Electrons at fillings 1/7, 1/3 and 1/2 of the lowest Landau level, in an inversion layer

Spin-polarized electrons on the infinite plane are confined to the lowest Landau level, with ν particles per flux quantum. Lengths are in magnetic lengths ℓ, and energies in e²/ℓ. The Coulomb law is averaged over a frozen Fang–Howard profile of density ∝ z² exp(−z/0.5). The pair potential v(r) has the transform v̂(k) = (2π/k)(8 + 4.5k + 0.75k²)/(8(1 + 0.5k)³). We bound ε, the least interaction energy per particle less the uniform mean field, in this projected model.

Bounds are rounded outwards: lower ones and their terms down, and upper ones (the trial states' energies) up. Gaps and percentages come from the printed numbers.

The guiding centres Rⱼ have a structure factor s = ⟨|Σⱼ exp(ik·Rⱼ)|²⟩/N ≥ 0, averaged over angles and without the mean density's peak. Write x = k² and [f] = ∫s f exp(−x/2) dx. A particle has on average aₘ = 2ν − 2(−1)ᵐ + [Lₘ] ≥ 0 partners of relative angular momentum m, with Laguerre's Lₘ(x). The statistics make aₘ = 0 for even m. With U = v̂/(4π), ε = ε₀ + [U]/2, where ε₀ = −½∫U exp(−x/2) dx = −0.38237, rounded down. Since s ≥ 0, any W ≤ U has [W] ≤ [U]. A certificate is a W whose moment the constraints bound from below. Interval arithmetic proves each inequality for all x > 0.

Those are the pair constraints. For three-fermion operators O, ⟨O†O + OO†⟩ ≥ 0 gives matrix conditions on the same unknowns. T2 is for a pair with odd m and a hole with angular momentum j about it, up to some m + j. Its diagonal is aₘ/4 + [ψ] ≥ 1, where ψ = 2(i!/(i + l)!) xˡ Lᵢ⁽ˡ⁾(x)² exp(−x/2), i = min(m, j) and l = |m − j|. T1 is for three particles, up to some total angular momentum, and starts with 3a₁ + a₃ ≥ 16 − 16/(3ν).

ν = 1/7.
W = 0.25L₀ + 0.083L₁ + 0.028L₂ + 0.01L₃ = 0.371 − 0.169x + 0.058x²/2 − 0.01x³/6 ≤ U

x | 0.5 | 1 | 1.5 | 2 | 4 | 7.3 | 10 | 15
U | 0.4119 | 0.2454 | 0.1782 | 0.1409 | 0.0781 | 0.0456 | 0.0342 | 0.0234
W | 0.2935 | 0.2293 | 0.1771 | 0.1357 | 0.0523 | 0.0343 | −0.0857 | −1.264

So [W] = 0.37 − 0.742ν + 0.083a₁ + 0.01a₃, and ε ≥ −0.38237 + 0.13200 = −0.25037.

ν = 1/3. Use T2 for m = 1 and j = 2, with ψ = x(2 − x)² exp(−x/2). The optimum with pair constraints alone violates it, with a₁/4 + [ψ] = 0.851.
W = 0.2044L₀ + 0.05365L₁ + 0.0105L₂ + 0.0013L₃ + 0.009ψ = 0.26985 − 0.07855x + 0.0144x²/2 − 0.0013x³/6 + 0.009ψ ≤ U

x | 0.5 | 1 | 2.4 | 4 | 6.1 | 13.3
U | 0.4119 | 0.2454 | 0.1211 | 0.0781 | 0.0537 | 0.0262
W | 0.2402 | 0.2037 | 0.1208 | 0.0765 | 0.0531 | 0.0088

So [W] = 0.3289 − 0.5397ν + 0.0514a₁ + 0.0013a₃ + 0.009(a₁/4 + [ψ] − 1), and ε ≥ −0.38237 + 0.07450 = −0.30787.

ν = 1/2. Use T2 for m = 1 and j = 4, with ψ = (1/12)x³(4 − x)² exp(−x/2). The optimum with pair constraints alone violates it, with a₁/4 + [ψ] = 0.570.
W = 0.1872L₀ + 0.052875L₁ + 0.0092L₂ + 0.0165L₃ + 0.0135ψ = 0.265775 − 0.120775x + 0.0587x²/2 − 0.0165x³/6 + 0.0135ψ ≤ U

x | 0.5 | 1 | 2 | 2.9 | 4 | 5.4 | 7 | 10
U | 0.4119 | 0.2454 | 0.1409 | 0.1032 | 0.0781 | 0.0599 | 0.0474 | 0.0342
W | 0.2137 | 0.1777 | 0.1329 | 0.1031 | 0.0763 | 0.0597 | 0.0201 | −0.4841

So [W] = 0.089775 + 0.0135(a₁/4 + [ψ] − 1) + 0.0165(3a₁ + a₃ − 16/3), and ε ≥ −0.38237 + 0.04488 = −0.33749.

Upper bounds come from Hartree–Fock states. Uniform occupation gives νε₀, and each density wave adds its direct energy less its exchange.

State | ν = 1/7 | ν = 1/3 | ν = 1/2
uniform occupation | −0.0546 | −0.1274 | −0.1911
stripes | −0.1927 (period 6) | −0.2596 (period 4.5) | −0.2943 (period 4.2)
triangular Wigner crystal | −0.2246 | −0.2813 | −0.3026
triangular crystal of 2-particle bubbles | −0.1480 | −0.2570 | −0.2980

Optimized lower bounds follow, first from the pair constraints up to a given m, and last with one group of them left out.

Constraints | ν = 1/7 | ν = 1/3 | ν = 1/2 | Time
s ≥ 0 alone | −0.3824 | −0.3824 | −0.3824 | –
m ≤ 1 | −0.2762 | −0.3156 | −0.3434 | 0.03 s
m ≤ 3 | −0.2484 | −0.3089 | −0.3434 | 0.04 s
m ≤ 5 | −0.2382 | −0.3089 | −0.3434 | 0.04 s
m ≤ 7 | −0.2342 | −0.3089 | −0.3410 | 0.05 s
m ≤ 11 | −0.2327 | −0.3083 | −0.3409 | 0.08 s
m ≤ 15 | −0.2326 | −0.3080 | −0.3409 | 0.1 s
m ≤ 19 | −0.2326 | −0.3079 | −0.3409 | 0.1 s
pairs and T1 to 15 | −0.2326 | −0.3079 | −0.3306 | 0.2 s
pairs and T2 to 4 | −0.2326 | −0.3071 | −0.3400 | 0.1 s
pairs and T2 to 10 | −0.2326 | −0.3034 | −0.3279 | 0.3 s
pairs and T1 to 15 and T2 to 16 | −0.2324 | −0.3020 | −0.3270 | 1.3 s
m ≤ 19 without the statistics' zeros | −0.2326 | −0.3087 | −0.3430 | –
m ≤ 19 without aₘ ≥ 0 | −0.3113 | −0.3271 | −0.3410 | –

With gaps relative to the best trial state's gain over uniform occupation:
At ν = 1/7, −0.2324 ≤ ε ≤ −0.2246 (4.6%); T1 and T2 close 2.5% of the gap that pairs leave.
At ν = 1/3, −0.3020 ≤ ε ≤ −0.2813 (13%); T1 and T2 close 22% of the gap that pairs leave.
At ν = 1/2, −0.3270 ≤ ε ≤ −0.3026 (22%); T1 and T2 close 36% of the gap that pairs leave.

The first amplitudes at the relaxations' optima are uncertified, and 0 means under 0.0005.

m | 1 | 3 | 5 | 7
pseudopotential Vₘ | 0.390 | 0.262 | 0.211 | 0.181
ν = 1/7: aₘ with pair constraints | 0 | 0 | 0 | 0
with T1 and T2 | 0 | 0 | 0 | 0
in the best trial state | 0 | 0.01 | 0.10 | 0.39
ν = 1/3: aₘ with pair constraints | 0 | 0.38 | 4.95 | 0.91
with T1 and T2 | 0 | 1.53 | 2.23 | 1.11
in the best trial state | 0.28 | 1.40 | 2.08 | 1.52
ν = 1/2: aₘ with pair constraints | 0.17 | 4.63 | 1.60 | 0
with T1 and T2 | 0.71 | 3.20 | 2.04 | 1.28
in the best trial state | 1.18 | 2.57 | 1.99 | 1.50